The mixture A₃B₂C in a one-dimensional trap, with contact forces

Three bosons A of mass 6, two bosons B of mass 1 and one particle C of mass 1 move in ℝ, each with p²/2m + ½mx² (ħ = ω = 1). A pair at distance r has V = 0.25δ(r) for AA, V = δ(r) for AB, V = −0.75δ(r) for AC, V = 0.25δ(r) for BB and V = −0.25δ(r) for BC. E is the ground-state energy.

Bounds, including those on the pairs' levels, are rounded outwards (lower ones down, upper ones up). The gap and percentages come from the printed numbers.

The total mass is 18 + 2 + 1 = 21. Post's identity makes H − 1/2 a sum of pair terms ½wp² + ½kr² + V, with k = mm′/21 and w = (m + m′)²/(21mm′). For gδ(r) the lowest level is η√(wk), where 2Γ(¾ − η/2)/Γ(¼ − η/2) = −γ and γ = g/(w³k)^¼.
pair | number | k | w | √(wk) | γ | η | level ≥
AA | 3 | 12/7 | 4/21 | 0.5714 | 0.7578 | 0.8230 | 0.4702
AB | 6 | 2/7 | 7/18 | 0.333333 | 2.77746 | 1.170007 | 0.3900
AC | 3 | 2/7 | 7/18 | 0.33333 | −2.083095 | −2.11598 | −0.7054
BB | 1 | 1/21 | 4/21 | 0.09524 | 1.8562 | 1.0634 | 0.1012
BC | 2 | 1/21 | 4/21 | 0.09524 | −1.85616 | −1.6571 | −0.1579
So E ≥ 0.5 + 3 × 0.4702 + 6 × 0.3900 − 3 × 0.7054 + 0.1012 − 2 × 0.1579 = 1.9198.

The internal kinetic energy of A₃ and B₂ can be reshared, since any normalized mix of pᵢ − P/N, pⱼ − P′/N′ and two species' relative momentum is conjugate to r, with P and P′ their total momenta. A share s from N bosons of total mass M gives like pairs w = 4s/M, and n unlike pairs √w = Σ√(s(N − 1)²/Mn) + √((M + M′)²/21MM′n). A gives 0.394 (was 6/7) to AA, 0.095 (was 2/21) to AB and 0.511 (was 1/21) to AC; B gives 0.71 (was 6/7) to AB, 0.066 (was 2/21) to BB and 0.224 (was 1/21) to BC (60 ms to optimize).
pair | w, rounded down | √(wk) | γ | η | level ≥
AA | 0.394 × 2/9 ≥ 0.087555 | 0.3874 | 1.3574 | 0.9760 | 0.3781
AB | [√(0.095 × 1/27) + √(0.71 × 1/12) + √(50/567)]² ≥ 0.35941 | 0.32045 | 2.94662 | 1.18451 | 0.3795
AC | [√(0.511 × 2/27) + √(361/1134)]² ≥ 0.57573 | 0.40558 | −1.55208 | −1.11690 | −0.4530
BB | 0.066 × 2 ≥ 0.13200 | 0.07928 | 2.444 | 1.1375 | 0.0901
BC | [√(0.224 × 1/4) + √(3/28)]² ≥ 0.31806 | 0.1231 | −1.2636 | −0.6804 | −0.0838
Now E ≥ 0.5 + 3 × 0.3781 + 6 × 0.3795 − 3 × 0.4530 + 0.0901 − 2 × 0.0838 = 2.4748.

From above take exp(−½Σar²), with a = 1.3 for AA, 0.11 for AB, 0.93 for AC, 0.033 for BB and 0.049 for BC. A pair has ⟨r²⟩ = (1/2)R and ⟨δ⟩ = 1/√(πR), where R is its resistance in a network of conductances a. Modes within A have stiffness 3 × 1.3 + 2 × 0.11 + 1 × 0.93 = 5.05 and within B have stiffness 3 × 0.11 + 2 × 0.033 + 1 × 0.049 = 0.445. Energies are rounded up.
pair | R | (1/4)a(1/m + 1/m′) | (1/4)kR | ⟨V⟩ | all such pairs
AA | 2/5.05 ≈ 0.3960 | 0.1084 | 0.1698 | 0.2242 | 1.5072
AB | (2/3)/5.05 + (1/2)/0.445 + 1/0.75467 ≈ 2.5807 | 0.0321 | 0.1844 | 0.3513 | 3.4068
AC | (2/3)/5.05 + 1/2.875 ≈ 0.4798 | 0.2713 | 0.0343 | −0.6108 | −0.9156
BB | 2/0.445 ≈ 4.4944 | 0.0165 | 0.0536 | 0.0666 | 0.1367
BC | (1/2)/0.445 + 1/0.6317 ≈ 2.707 | 0.0245 | 0.0323 | −0.0857 | −0.0578
With the centre of mass, E ≤ 4.5773.

So 2.4748 ≤ E ≤ 4.5773. The gap 2.1025 is 43% of the trial state's Σ|⟨V⟩| = 4.85, and resharing closed 21% of Post's. Gaussians of the unrounded widths overshoot the reshared levels by totals of 0.2135 for AA, 1.1461 for AB, 0.5295 for AC, 0.0374 for BB and 0.1196 for BC, leaving 0.0564 for the trial state's extra kinetic energy and rounding. Whether E is above the free 3 stays open.

Changing only AB gives:
V for AB | A's share to AB | Post | reshared | upper
−δ(r) | 0.664 | −8.072 | −6.123 | −2.593
0.5δ(r) | 0.054 | 1.544 | 2.128 | 3.441
2δ(r) | 0.145 | 2.207 | 2.753 | 6.461